Frustrating spins 1/2 on a polyhedron of 12 triangles and 1 hexagon

All 10 sites have spin s = 1/2. H = Σ J Sᵢ·Sⱼ over 21 bonds:
J = 1 on 1–2, 1–6, 1–10, 2–3, 3–4, 3–8, 4–5, 5–6, 5–7, 7–9, 8–9, 9–10
J = x on 2–8, 2–10, 4–7, 4–8, 6–7, 6–10, 7–8, 7–10, 8–10
As x rises from 0, bound the first point x* at which the ground state's total spin changes.

Bounds are rounded outwards (lower ones down, upper ones up), and the intercepts and slopes of the states' lines are rounded up. Percentages come from the printed bounds.

Write H = A + xB. For x ≤ 0, Lieb–Mattis applies to the sublattices {1,3,5,9} and {2,4,6,7,8,10}, of spins 4×1/2 = 2 and 6×1/2 = 3, so S = 1. Let E be the lowest energy with S = 1, and F that of the other 5 sectors. Certified diagonalization (<0.1 s) gives, at x = 0:
S | multiplets | energy ≥ | slope ⟨B⟩ ≤
0 | 42 | −3.883 | −0.007
1 | 90 | −4.726 | 1.908
2 | 75 | −3.591 | 1.869
3 | 35 | −1.733 | 2.111
4 | 9 | 0.499 | 2.251
The one sector left out has energy ≥ 2.999.

Split B into solvable pieces, with S(…) summing spins:
  0.5 S(2,8,10)² ≥ 0.5×(1/2)×(3/2) = 0.375; likewise S(4,7,8)² and S(6,7,10)²
Subtract the squares' s(s+1) terms, 4.5×0.75 = 3.375. So B ≥ 3×0.375 − 3.375 = −2.25. By Weyl, F ≥ −3.883 − 2.25x while E's state at x = 0 gives E ≤ −4.725 + 1.908x, so x* ≥ 0.842/4.158 ≥ 0.202.

E and F are concave, so they lie above their chords and below their states' lines ⟨A⟩ + x⟨B⟩. The spin holds while one of E's lines is under F's chords, and has changed once one of F's lines is under E's chords. A coarse scan first finds the spin changed at x = 0.5, so start there.
x = 0.5: E ≥ −3.846 with line −4.589 + 1.488x, and F ≥ −4.14 (S = 0) with line −3.714 − 0.848x.
  −4.589 + 1.488x minus F's chord is −0.706 at 0 and 0.295 at 0.5, so x* ≥ 0.5×0.706/1.001 ≥ 0.352.
  −3.714 − 0.848x minus E's chord is 1.012 at 0 and −0.292 at 0.5, so x* ≤ 0.5×1.012/1.304 ≤ 0.389.
x = 0.37: E ≥ −4.055 with line −4.678 + 1.688x, and F ≥ −4.036 (S = 0) with line −3.755 − 0.754x.
  [0, 0.37] is safe: at worst, at 0.37, −4.053 < −4.036.
  −4.678 + 1.688x minus F's chord is −0.01744 at 0.37 and 0.306 at 0.5, so x* ≥ 0.37 + 0.13×0.01744/0.32344 ≥ 0.3770.
  −3.755 − 0.754x minus E's chord is 0.02102 at 0.37 and −0.286 at 0.5, so x* ≤ 0.37 + 0.13×0.02102/0.30702 ≤ 0.3790.
x = 0.38: E ≥ −4.0376 with line −4.6748 + 1.6773x, and F ≥ −4.0427 (S = 0) with line −3.7532 − 0.7616x.
  −4.6748 + 1.6773x minus F's chord is −0.018199 at 0.37 and 0.005274 at 0.38, so x* ≥ 0.37 + 0.01×0.018199/0.023473 ≥ 0.3777.
  −3.7532 − 0.7616x minus E's chord is 0.020008 at 0.37 and −0.005008 at 0.38, so x* ≤ 0.37 + 0.01×0.020008/0.025016 ≤ 0.3780.

So 0.3777 ≤ x* ≤ 0.3780. The width is 0.079% of the lower end, and Weyl's bound reached 53% of that end. To first order in x, S = 0 would cross at (−3.883 + 4.726)/(1.908 + 0.007) ≈ 0.440. Classical spins start to cant near 0.333. Further diagonalization finds a ground state with S = 0 at x = 0.379, 0.5, 1, 1.5, 2, 3 and 5; S = 1 at x = 10.